Order of two Bloch levels at k = (0, 1, 1/2) in a rhombohedral lattice with space group R3̄m

A particle in the infinite continuum has H = −∇² + V, with

V = 0.1 C₁ − 0.1 C₂
C₁ = cos(x + z) + cos(y − z) + cos(x − y − z)
C₂ = cos(2x − y) + cos(x − 2y) + cos(x + y)

The coordinates are the phases bᵢ·r of the conventional cell's reciprocal basis, so ∇² = ∂x² + ∂x∂y + ∂y² + 0.75∂z², with energies in units of ħ²b₁²/2m. Reciprocal vectors G = (h, j, l) have integer entries with j + l − h divisible by 3, and |G|² = h² + hj + j² + 0.75l².

At Bloch vector k = (0, 1, 1/2), sector A is odd under (x, y, z) → (−x + y, y, z) and (x − y, −y, −z). Sector B is even under (−x + y, y, z), and odd under (−x, −x + y, −z). Bound their lowest levels, E_A and E_B, and Δ = E_B − E_A.

Bounds and percentage ranges are rounded outwards (lower limits down, upper ones up). Percentages and bounds on Δ come from the printed numbers.

Term by term, V ≥ v = −(0.1×3 + 0.1×3) = −0.6.

Sector A has symmetrized waves of kinetic energy 1.1875, 4.1875, 4.6875, …, of which eleven are needed.

function | kinetic energy t | mean square
f₁ = cos(x − z/2) − cos(x − y + z/2) | 1.1875 | 1
f₂ = cos(2x + z/2) − cos(2x − 2y − z/2) | 4.1875 | 1
f₃ = sin(2x − y) sin(3z/2) | 4.6875 | 1/4
f₄ = cos(x − 2y − 3z/2) − cos(x + y + 3z/2) | 4.6875 | 1
f₅ = cos(x − 2y + 3z/2) − cos(x + y − 3z/2) | 4.6875 | 1
f₆ = cos(3x − 2y + z/2) − cos(3x − y − z/2) | 7.1875 | 1
f₇ = cos(2x − 3y + z/2) − cos(2x + y − z/2) | 7.1875 | 1
f₈ = cos(x − 3y − z/2) − cos(x + 2y + z/2) | 7.1875 | 1
f₉ = cos(3x + 3z/2) − cos(3x − 3y − 3z/2) | 10.6875 | 1
f₁₀ = cos(4x − 3y − z/2) − cos(4x − y + z/2) | 13.1875 | 1
f₁₁ = cos(3x − 4y − z/2) − cos(3x + y + z/2) | 13.1875 | 1

C₁f₁ = −(1/2) f₁ + (1/2) f₂ + f₃ − (1/2) f₅
C₂f₁ = −(1/2) f₁ − (1/2) f₂ − (1/2) f₆ − (1/2) f₇
Vf₁ = 0.1 f₂ + 0.1 f₃ − 0.05 f₅ + 0.05 f₆ + 0.05 f₇
C₁f₂ = (1/2) f₁ − f₃ − (1/2) f₄ − (1/2) f₆ − (1/2) f₇ + (1/2) f₉
C₂f₂ = −(1/2) f₁ + (1/2) f₆ − (1/2) f₈ − (1/2) f₁₀ − (1/2) f₁₁
Vf₂ = 0.1 f₁ − 0.1 f₃ − 0.05 f₄ − 0.1 f₆ − 0.05 f₇ + 0.05 f₈ + 0.05 f₉ + 0.05 f₁₀ + 0.05 f₁₁

So f₁ has energy θ = 1.1875, and squared couplings (after normalization) w₂ = 0.1² = 0.01, w₃ = 0.1²/4 = 0.0025, w₅ = 0.05² = 0.0025, w₆ = 0.05² = 0.0025 and w₇ = 0.05² = 0.0025. Orthogonal to f₁ and f₂, H ≥ t + v ≥ 4.6875 − 0.6 = 4.0875. So E = 1.1813 is a lower bound if the Schur complement of H − E on f₁ and f₂ is nonnegative. Each other function lowers that by at most the product of its couplings over t + v − E, which leaves [[a, b], [b, c]], with
a = 0.0062 − 0.005/2.9062 − 0.005/5.4062 ≥ 0.00355
c = 3.0062 − 0.005/2.9062 − 0.015/5.4062 − 0.0025/8.9062 − 0.005/11.4062 ≥ 3.00098
|b| = |0.1 + 0.0025/2.9062 + 0.0075/5.4062| ≤ 0.10225
As a > 0 and ac ≥ b², E_A ≥ 1.1813. From above, f₁ + u f₂ has energy (1.1875 + 0.2 u + 4.1875 u²)/(1 + u²), and u = −0.033 gives E_A ≤ 1.1842.

Sector B starts at t = 1.1875, 1.6875, 4.1875, …, of which six are needed.

function | t | mean square
g₁ = sin(x − z/2) − sin(y + z/2) − sin(x − y + z/2) | 1.1875 | 3/2
g₂ = sin(3z/2) | 1.6875 | 1/2
g₃ = sin(2x + z/2) − sin(2y − z/2) − sin(2x − 2y − z/2) | 4.1875 | 3/2
g₄ = [cos(2x − y) + cos(x − 2y) + cos(x + y)] sin(3z/2) | 4.6875 | 3/4
g₅ = sin(x + 5z/2) − sin(y − 5z/2) − sin(x − y − 5z/2) | 5.6875 | 3/2
g₆ = sin(3x − 2y + z/2) − sin(3x − y − z/2) + sin(2x − 3y + z/2) − sin(2x + y − z/2) − sin(x − 3y − z/2) + sin(x + 2y + z/2) | 7.1875 | 3

C₁g₁ = −g₁ − (3/2) g₂ + (1/2) g₃ − g₄
C₂g₁ = g₁ − g₃ − (1/2) g₆
Vg₁ = −0.2 g₁ − 0.15 g₂ + 0.15 g₃ − 0.1 g₄ + 0.05 g₆
C₁g₂ = −(1/2) g₁ + (1/2) g₅
C₂g₂ = g₄
Vg₂ = −0.05 g₁ − 0.1 g₄ + 0.05 g₅

Here θ = 1.1875 − 0.2 = 0.9875, and w₂ = 0.15²/3 = 0.0075, w₃ = 0.15² = 0.0225, w₄ = 0.1²/2 = 0.005 and w₆ = 0.05²×2 = 0.005. Keeping g₁ and g₂, with E = 0.9652 below 4.1875 − 0.6:
a = 0.0223 − 0.0225/2.6223 − 0.005/3.1223 − 0.005/5.6223 ≥ 0.01122
c = 7223/30000 − 0.005/3.1223 − 0.0025/4.1223 ≥ 0.23855
|b| = |−0.05 − 0.005/3.1223| ≤ 0.05161
As a > 0 and ac ≥ b², E_B ≥ 0.9652. From above, g₁ + u g₂ has energy (0.9875 − 0.1 u + 0.5625 u²)/(1 + (1/3) u²), and u = 0.21 gives E_B ≤ 0.9770.

So far −0.219 ≤ Δ ≤ −0.2043, which already puts B lower. Now let P project on a sector's n functions of least kinetic energy, listed above or not. Ritz's upper bound ignores the rest. Schur's lower bound keeps the couplings to them, but lowers V to −0.6 among them. Aronszajn's lowers W = V + 0.6 ≥ 0 to WP(PWP)⁻¹PW, and also bounds the second level, which Temple's inequality needs.

sector | n | Ritz (upper) | Schur | Aronszajn | Temple | (upper − best lower)/splitting | time
A | 1 | 1.1875 | 1.1807 | 1.1807 | 1.1792 | 3.2% | 4 ms
A | 5 | 1.1827 | 1.1816 | 1.1816 | 1.1807 | 0.51% | 4 ms
A | 11 | 1.1817274 | 1.1817246 | 1.1817246 | 1.1817178 | 0.0013% | 4 ms
B | 1 | 0.988 | 0.929 | 0.935 | 0.736 | 25% | 2 ms
B | 3 | 0.9701 | 0.9664 | 0.9665 | 0.9509 | 1.7% | 2 ms
B | 7 | 0.9668733 | 0.9668681 | 0.9668682 | 0.9668012 | 0.0024% | 2 ms
B | 17 | 0.96686843 | 0.96686839 | 0.96686839 | 0.96686775 | 1.9×10⁻⁵% | 3 ms

Hence −0.21485901 ≤ Δ ≤ −0.21485617, and B is lower. Among all the levels at this k (uncertified), E_A is shared by bands 3 and 4 and E_B is band 1.

First-order perturbation theory gives Δ = −0.2. Second order gives 1.1875 − 0.01/3 − 0.005/3.5 − 0.005/6 ≈ 1.181905 for A, which is provably too high, by 0.082% to 0.084% of |Δ|. For B it gives 0.9875 − 0.0075/0.5 − 0.0225/3 − 0.005/3.5 − 0.005/6 ≈ 0.962738, which is provably too low, by about 1.9% of |Δ|.

Against E_B ≈ 0.966868395 (from a more precise calculation), at n = 7 the Ritz value, 0.966873232, is 0.000004837 too high and the Schur bound, 0.966868185, is 0.000000210 too low. The omitted part of the state has mean kinetic energy 12 and mean potential −0.16 (uncertified), where the bound assumes −0.6. Giving every omitted function the least of their kinetic energies, 10.1875, makes the Schur bound 0.966867177, which multiplies its error by 5.8.